Bounds on the lowest ²Σu⁺, ⁴Πg and ²Πu levels of Li₂³⁺ at R = 0.5 bohr

Three electrons move in the continuum around fixed nuclei: Li(1) and Li(2) are a distance R apart, where R = 0.5. In atomic units Ĥ = h₁ + h₂ + h₃ + 1/r₁₂ + 1/r₁₃ + 1/r₂₃, with h = −∇²/2 − 3/r_Li(1) − 3/r_Li(2). Energies omit the nuclear repulsion, 9/0.5 = 18. The point group is D∞h, of whose rotations about the z axis only multiples of 45° are used to sort the states. In each of the sectors ²Σu⁺ (transforming like z), ⁴Πg (transforming like xz) and ²Πu (transforming like x), the levels are E₀ ≤ E₁ ≤ …, with each multiplet counted once. Enclose E₀.

Bounds are rounded outwards (lower ones and ρ down, upper ones up). Percentage gaps come from the printed numbers.

The simplest bound unites the centres. With the hydrogen-like g_A = −∇²/2 − 6/r_A, h = (1/2)g_Li(1) + (1/2)g_Li(2), so dropping the repulsion and filling each g's shells gives at least −40.5 for doublets (1s² 2s) and −27 for quartets (1s 2s 2p). The states of h below −0.91 are counted by the eigenvalues above 1 of its Birman–Schwinger kernel. Expanding that in 1300 Sturmians, with a bound on the rest, shows that eigenvalue number 31 is at most 0.924, so there are only 30: 6×σg + 4×σu + 4×πu + 2×πg + 2×δg + δu + φu. Gaussian orbitals |i⟩ approximate those, and 2×πu + σu + δg + πg + 2×σg more allow for correlation. Bounds on their residuals prove h ≥ Σ eᵢ|i⟩⟨i| − 0.91(1 − P), where P projects on all 41. These are the main ones used below, with their radius about the centre of charge and their e:

orbital | √⟨r²⟩ | e
1σg | 0.452 | −11.242
1σu | 0.746 | −5.609
1πu | 1.02 | −4.066
2σg | 1.38 | −3.498
2σu | 2.0 | −2.254
1πg | 1.8 | −2.026
1δg | 1.9 | −1.949
2πu | 2.4 | −1.871
3σu | 3.8 | −1.224
4σu | 3.1 | −1.134
3πu | 3.1 | −1.132
4πu | 4.3 | −1.071

Without repulsion a configuration has its bare energy, the sum of its e. Bazley's projection restores part of the repulsion: by Cauchy–Schwarz, 1/r₁₂ is at least the operator that is (Q r₁₂ Q)⁻¹ on a set Q of orbital pairs and 0 elsewhere. One use of it is to split Ĥ into pairs, as half the sum of hᵢ + hⱼ + 2/rᵢⱼ. Each term is then above −14.427 (³Σu⁺) as a triplet and −18.534 (¹Σg⁺) as a singlet. That gives (3/4)(−14.427 − 18.534) ≥ −24.721 for doublets, which have on average 3/2 pairs of each kind, and (3/2)(−14.427) ≥ −21.641 for quartets, whose three pairs are all triplets. With the three projected repulsions kept together, a state with an electron outside P is only known to lie above the other two electrons' bound plus that electron's −0.91. That is a ceiling on the bounds, at −20.446 − 0.91 = −21.356 for doublets and −15.605 − 0.91 = −16.515 for quartets. With all pairs in Q, the sectors with the lowest bounds are:

sector | lowest configuration | bare | configurations | E₀ ≥
²Σu⁺ | (1σg)² 1σu | −11.242 − 11.242 − 5.609 = −28.093 | 1160 | −23.417
²Πu | (1σg)² 1πu | −11.242 − 11.242 − 4.066 = −26.550 | 1935 | −22.466
²Σg⁺ | (1σg)² 2σg | −11.242 − 11.242 − 3.498 = −25.982 | 1242 | −22.354
²Πg | (1σg)² 1πg | −11.242 − 11.242 − 2.026 = −24.510 | 1783 | −21.358
²Δg | (1σg)² 1δg | −11.242 − 11.242 − 1.949 = −24.433 | 1500 | ceiling
⁴Πg | 1σg 1σu 1πu | −11.242 − 5.609 − 4.066 = −20.917 | 857 | −17.766
⁴Σu⁺ | 1σg 1σu 2σg | −11.242 − 5.609 − 3.498 = −20.349 | 510 | −17.607
⁴Σg⁺ | 1σg 1σu 2σu | −11.242 − 5.609 − 2.254 = −19.105 | 502 | −16.772
⁴Σg⁻ | 1σg (1πu)² | −11.242 − 4.066 − 4.066 = −19.374 | 478 | −16.548
⁴Πu | 1σg 1σu 1πg | −11.242 − 5.609 − 2.026 = −18.877 | 890 | −16.537

The next bare energies in ²Σu⁺ are (1σg)² 2σu at −24.738, (1σg)² 3σu at −23.708 and (1σg)² 4σu at −23.618. The next bare energies in ⁴Πg are 1σg 1σu 2πu at −18.722, 1σg 1σu 3πu at −17.983 and 1σg 1σu 4πu at −17.922. The next bare energies in ²Πu are (1σg)² 2πu at −24.355, (1σg)² 3πu at −23.616 and (1σg)² 4πu at −23.555. With Q limited to pairs of the lowest orbitals (35 s in all), the ceiling and the first two levels' bounds are:

orbitals | ²Σu⁺ ceiling | E₀ ≥ | E₁ ≥ | ⁴Πg ceiling | E₀ ≥ | E₁ ≥ | ²Πu ceiling | E₀ ≥ | E₁ ≥
2 | −21.637 | −23.935 | −22.982 | −16.651 | −19.808 | −17.613 | −21.637 | −24.794 | −22.599
4 | −21.625 | −23.923 | −22.970 | −16.651 | −18.027 | −17.613 | −21.625 | −22.872 | −22.587
5 | −21.583 | −23.861 | −22.928 | −16.632 | −18.000 | −17.594 | −21.583 | −22.820 | −22.545
7 | −21.575 | −23.812 | −21.890 | −16.610 | −17.978 | −17.572 | −21.575 | −22.811 | −22.537
13 | −21.570 | −23.803 | −21.885 | −16.609 | −17.946 | −16.832 | −21.570 | −22.774 | −21.793
18 | −21.557 | −23.772 | −21.791 | −16.598 | −17.931 | −16.821 | −21.557 | −22.758 | −21.780
30 | −21.550 | −23.764 | −21.784 | −16.597 | −17.922 | −16.641 | −21.550 | −22.742 | −21.567
35 | −21.508 | −23.658 | −21.718 | −16.570 | −17.872 | −16.602 | −21.508 | −22.666 | −21.510
41 | −21.356 | −23.417 | −21.552 | −16.515 | −17.766 | −16.531 | −21.356 | −22.466 | ceiling

For a normalized ψ of K symmetrized correlated Gaussians, λ = ⟨Ĥ⟩ is an upper bound and r = (Ĥ − λ)ψ is the residual. If λ < ρ ≤ E₁, then (Ĥ − E₀)(Ĥ − ρ) ≥ 0, which gives Temple's E₀ ≥ λ − ‖r‖²/(ρ − λ). Even with half its kinetic energy, h is certified to stay above −16.6. So with T the electrons' kinetic energy and any s > 0, Ĥ + c ≥ (T + s)/2 for c = 49.8 + s/2. Dividing the product by Ĥ + c discounts the residual's short wavelengths, and gives the weighted bound E₀ ≥ λ − μ(ρ + c)/(ρ − λ) for a certified μ ≥ 2⟨r|(T + s)⁻¹|r⟩. Both norms are rounded up far enough to cover the rounding of λ.

²Σu⁺ has ρ = −21.552, s = 10 and c = 54.8:

K | λ | ‖r‖² | μ | Temple's bound | weighted bound | seconds
4 | −22.817 | 59.0 | 0.536 | −69.5 | −36.905 | 0.2
8 | −23.074 | 52.4 | 0.258 | −57.6 | −28.710 | 0.5
16 | −23.164 | 29.7 | 0.0776 | −41.6 | −24.765 | 1.2
32 | −23.197 | 17.5 | 0.0197 | −33.9 | −23.596 | 3.5
64 | −23.2040 | 9.36 | 0.00444 | −28.87 | −23.2934 | 13
128 | −23.2055 | 4.41 | 0.000821 | −25.88 | −23.2221 | 43
256 | −23.20584 | 1.81 | 0.000154 | −24.31 | −23.20894 | 200

In the last row ρ − λ = 1.65384, so the weighted bound subtracts 0.000154·33.248/1.65384 ≤ 0.00310.

⁴Πg has ρ = −16.531, s = 10 and c = 54.8 (its Gaussians also reach ⁴Φg, which Bazley's bound puts above −16.515):

K | λ | ‖r‖² | μ | Temple's bound | weighted bound | seconds
4 | −17.437 | 42.9 | 0.353 | −64.8 | −32.348 | 0.3
8 | −17.634 | 33.2 | 0.162 | −47.8 | −23.255 | 0.8
16 | −17.695 | 19.6 | 0.0503 | −34.6 | −19.349 | 2.4
32 | −17.717 | 11.8 | 0.0114 | −27.67 | −18.085 | 6.8
64 | −17.7220 | 6.25 | 0.00269 | −22.97 | −17.8085 | 25
128 | −17.7230 | 3.25 | 0.000615 | −20.45 | −17.7428 | 98
256 | −17.72323 | 1.89 | 0.000185 | −19.31 | −17.72917 | 340

In the last row ρ − λ = 1.19223, so the weighted bound subtracts 0.000185·38.269/1.19223 ≤ 0.00594.

²Πu has ρ = −21.356, s = 10 and c = 54.8 (its Gaussians also reach ²Φu, which Bazley's bound puts above −21.356):

K | λ | ‖r‖² | μ | Temple's bound | weighted bound | seconds
4 | −22.181 | 44.3 | 0.225 | −75.9 | −31.303 | 0.3
8 | −22.257 | 33.7 | 0.0971 | −59.7 | −25.862 | 0.8
16 | −22.297 | 20.7 | 0.0276 | −44.3 | −23.278 | 2.0
32 | −22.307 | 10.1 | 0.00822 | −33.0 | −22.597 | 6.2
64 | −22.3099 | 4.77 | 0.00189 | −27.32 | −22.3762 | 21
128 | −22.3105 | 2.95 | 0.000480 | −25.41 | −22.3274 | 76
256 | −22.31066 | 2.16 | 0.000133 | −24.58 | −22.31532 | 280

In the last row ρ − λ = 0.95466, so the weighted bound subtracts 0.000133·33.444/0.95466 ≤ 0.00466.

Here are the lower bounds together. In brackets is each one's gap to the best upper bound, relative to the ionization energy (the ion's ground energy, from a separate trial function, less this level's upper bound: −20.315 + 23.205 = 2.890 for ²Σu⁺, −20.315 + 22.310 = 1.995 for ²Πu) and the mean electron repulsion (2.956 for ⁴Πg).

method | ²Σu⁺ | ⁴Πg | ²Πu
united centres | −40.5 (598%) | −27 (314%) | −40.5 (912%)
bare | −28.093 (169%) | −20.917 (108%) | −26.550 (212%)
pairs | −24.721 (52%) | −21.641 (133%) | −24.721 (121%)
Bazley, 41 orbitals | −23.417 (7.3%) | −17.766 (1.4%) | −22.466 (7.8%)
Temple | −24.31 (38%) | −19.31 (54%) | −24.58 (114%)
weighted | −23.20894 (0.11%) | −17.72917 (0.20%) | −22.31532 (0.23%)
E₀ ∈ | [−23.20894, −23.20584] | [−17.72917, −17.72323] | [−22.31532, −22.31066]

⁴Πg − ²Σu⁺ is in [5.47667, 5.48571], and the first row whose bound on ⁴Πg proves that order is "bare". ²Πu − ²Σu⁺ is in [0.89052, 0.89828], and the first row whose bound on ²Πu proves that order is "Bazley, 41 orbitals". Adding 18 for the centres puts ²Σu⁺ above −5.209, at least 6.513 above separated ground-state Li⁺ + Li²⁺ (at most −(3 − 5/16)² − 9/2 ≤ −11.722, by a screened 1s² trial function). The lowest doublet is ²Σu⁺, as the same methods give ²Σg⁺ ≥ −22.354, ²Πu ≥ −22.31532, ²Πg ≥ −21.358 and at least −21.356 in every other sector. The lowest quartet is ⁴Πg, as the same methods give ⁴Σu⁺ ≥ −17.607, ⁴Σg⁺ ≥ −16.772, ⁴Σg⁻ ≥ −16.548 and at least −16.537 in every other sector. The last trial functions have these means, which are not bounds (Σ runs over the electrons or their pairs, and equivalent centres are averaged):

state | kinetic energy | r₁₂ | Σ1/rᵢⱼ | Σ1/r_Li(1)
²Σu⁺ | 16.437 | 0.895 | 4.507 | 7.358
⁴Πg | 14.432 | 1.24 | 2.956 | 5.852
²Πu | 13.904 | 1.12 | 3.859 | 6.679